Eleven strictly correlated electrons in a dome-shaped dot

In the continuous plane, eleven electrons have a density ρ ∝ (1 − r²/4)^(3/2) for r < 2. Pairs at distance d repel with w = 1/d. V is the least mean repulsion of any plan, a joint distribution of the 11 positions with density ρ.

Bounds on V and on integrals are rounded outwards (lower ones down, upper ones up), and percentages come from the printed numbers unless stated otherwise. The tangent's constant term is rounded down.

For a closed-form bound, project each position stereographically to a unit vector X in three dimensions, with r = 0.85 on the equator. Then 1/d = cc′/|X − X′| for c² = 1.7/(0.7225 + r²). By its tangent in |X − X′|² near 1.5², 1/|X − X′| is at least 0.7037 + 0.2963 X·X′. The pair sums are squares of Σc and ΣcX less self-terms, and a mean square is at least the squared mean. With ∫ρc ≥ 11.35, ∫ρc² ≤ 12.33 and |∫ρcX| ≥ 0.56, this gives V ≥ ½[0.7037(11.35² − 12.33) + 0.2963(0.56² − 12.33)] ≥ 39.2.

Upper bounds. The mean number N(r) within r is 1, 2, … at r = 0.387, 0.555, 0.692, 0.813, 0.928, 1.04, 1.15, 1.27, 1.41, 1.57. Cut ρ into 2200 thin annuli of equal weight, deal them into 200 equally likely configurations, optimize each one's angles and rotate it at random. Placing electrons at N(r) = t, 1 + t, 2 + t, … for 0 < t < 1 gives V ≤ 44.054, the zigzag t, 2 − t, 2 + t, 4 − t, 4 + t, … gives 43.952, and annealing the deal gives 43.910 (6 s).

Lower bounds. Suppose w ≥ g = u(r) + u(r′) + Σ_{l≤L} K_l(r, r′) cos lθ at all radii and mutual angles θ, where each kernel K_l is positive semidefinite. Summed over all pairs and self-pairs, its term is a sum of squared multipole moments, which average at least those of ρ (zero for l > 0). So V ≥ 10∫ρu + ½∬ρρK₀ − ½Σ∫ρK_l(r, r). A semidefinite program finds g in 20 radial splines, and interval arithmetic checks it everywhere, lowering it slightly where needed. Gaps to the best plan are relative to its repulsion:
L | unknowns | V ≥ | gap | time | g at r = r′ = 0.98
0 | 210 | 31.016 | 29% | 5 s | 0.510
1 | 420 | 39.376 | 10% | 7 s | 0.717 + 0.296 cos θ
2 | 630 | 42.295 | 3.7% | 7 s | 0.838 + 0.469 cos θ + 0.142 cos 2θ
3 | 840 | 43.407 | 1.1% | 8 s | 0.917 + 0.590 cos θ + 0.232 cos 2θ + 0.075 cos 3θ
4 | 1050 | 43.778 | 0.30% | 9 s | 0.965 + 0.664 cos θ + 0.293 cos 2θ + 0.119 cos 3θ + 0.035 cos 4θ
6 | 1470 | 43.874 | 0.082% | 14 s | 1.000 + 0.720 cos θ + 0.339 cos 2θ + 0.154 cos 3θ + 0.062 cos 4θ + 0.018 cos 5θ + 0.002 cos 6θ
8 | 1890 | 43.875 | 0.080% | 20 s | 0.999 + 0.720 cos θ + 0.339 cos 2θ + 0.154 cos 3θ + 0.061 cos 4θ + 0.018 cos 5θ + 0.002 cos 6θ
Terms of g under 0.0005 in size are left out.

So 43.875 ≤ V ≤ 43.910. What follows is uncertified. In the best plan, multipole fluctuations account for 4% of the unrounded gap (l = 0), 14% (l = 1), 6% (l = 2), 7% (l = 3), 5% (l = 4) and 6% (l = 6). The rest is any other l, w − g on the plan's pairs, and discretization.

The bound's derivative approximates the Kantorovich potential v = δV/δρ; a trap −v would balance the repulsion. The last three columns are averages over the best plan, for an electron at r and for the count within r:
r | N(r) | ρ | v − v(1.8) | r² × outward force | distance to nearest neighbour | count's variance
0.17 | 0.20 | 2.2 | 6.00 | 0.04 | 0.70 | 0.16
0.3 | 0.61 | 2.1 | 5.80 | 0.17 | 0.72 | 0.24
0.51 | 1.70 | 2.0 | 5.27 | 0.82 | 0.71 | 0.23
0.66 | 2.75 | 1.8 | 4.76 | 1.67 | 0.71 | 0.34
0.8 | 3.89 | 1.7 | 4.19 | 2.73 | 0.72 | 0.52
0.92 | 4.93 | 1.5 | 3.64 | 3.98 | 0.74 | 0.71
1 | 5.64 | 1.4 | 3.26 | 4.83 | 0.78 | 0.52
1.2 | 7.40 | 1.1 | 2.30 | 6.68 | 0.85 | 0.58
1.3 | 8.21 | 0.96 | 1.85 | 7.40 | 0.86 | 0.93
1.5 | 9.61 | 0.63 | 1.02 | 8.63 | 0.92 | 0.52
1.7 | 10.55 | 0.32 | 0.314 | 9.51 | 1.0 | 0.25
1.8 | 10.83 | 0.18 | 0 | 9.82 | 1.1 | 0.14

How closely the rounded series for g follow w at r = r′ = 0.98 (rounded and not yet lowered, they can slightly exceed it):
θ | w | L = 1 | L = 2 | L = 4 | L = 8
15° | 3.909 | 1.003 | 1.414 | 1.962 | 2.132
30° | 1.971 | 0.973 | 1.315 | 1.669 | 1.744
45° | 1.333 | 0.926 | 1.170 | 1.315 | 1.325
60° | 1.020 | 0.865 | 1.002 | 1.014 | 1.016
75° | 0.838 | 0.794 | 0.836 | 0.816 | 0.831
90° | 0.722 | 0.717 | 0.696 | 0.707 | 0.719
105° | 0.643 | 0.640 | 0.594 | 0.641 | 0.641
120° | 0.589 | 0.569 | 0.533 | 0.588 | 0.586
150° | 0.528 | 0.461 | 0.503 | 0.519 | 0.528
180° | 0.510 | 0.421 | 0.511 | 0.510 | 0.509

Each program's dual is a relaxed pair distribution. In any plan 11 + 2⟨Σ_{i<j} cos lθ⟩ is a mean square, but these distributions need to keep it nonnegative only for l ≤ L:
l | L = 1 | L = 2 | L = 4 | L = 8 | plan
1 | 0.4 | 0.1 | 0.2 | 0.2 | 0.1
2 | −94 | 1.6 | 0.2 | 0.3 | 0.2
3 | 40 | −83 | 4 | 2.3 | 1.2
4 | 102 | 49 | 5 | 7 | 9
5 | −32 | 19 | −41 | 1.2 | 1.5
6 | −62 | 80 | 65 | 1.7 | 0.9

Some of the plan's configurations, as radii and angles from the outermost, with their repulsion before rounding:
1.5 at 0°, 1.5 at 157°, 1.4 at 78°, 1.4 at 290°, 1.3 at 226°, 0.82 at 39°, 0.81 at 117°, 0.71 at 330°, 0.70 at 186°, 0.61 at 258°, 0.12 at 75°: repulsion 43.6
1.7 at 0°, 1.5 at 170°, 1.3 at 288°, 1.2 at 231°, 1.1 at 81°, 0.91 at 127°, 0.87 at 34°, 0.78 at 334°, 0.64 at 186°, 0.51 at 267°, 0.21 at 76°: repulsion 43.8
1.8 at 0°, 1.5 at 177°, 1.3 at 287°, 1.1 at 82°, 1.1 at 232°, 0.96 at 129°, 0.90 at 34°, 0.81 at 336°, 0.58 at 184°, 0.48 at 274°, 0.27 at 75°: repulsion 43.9
1.6 at 0°, 1.6 at 155°, 1.3 at 257°, 1.1 at 51°, 1.1 at 104°, 1.0 at 306°, 1.0 at 209°, 0.66 at 355°, 0.65 at 160°, 0.42 at 258°, 0.32 at 76°: repulsion 44.1
1.7 at 0°, 1.5 at 165°, 1.2 at 263°, 1.2 at 57°, 1.1 at 111°, 1.0 at 215°, 0.99 at 311°, 0.68 at 4°, 0.60 at 164°, 0.41 at 78°, 0.37 at 266°: repulsion 44.2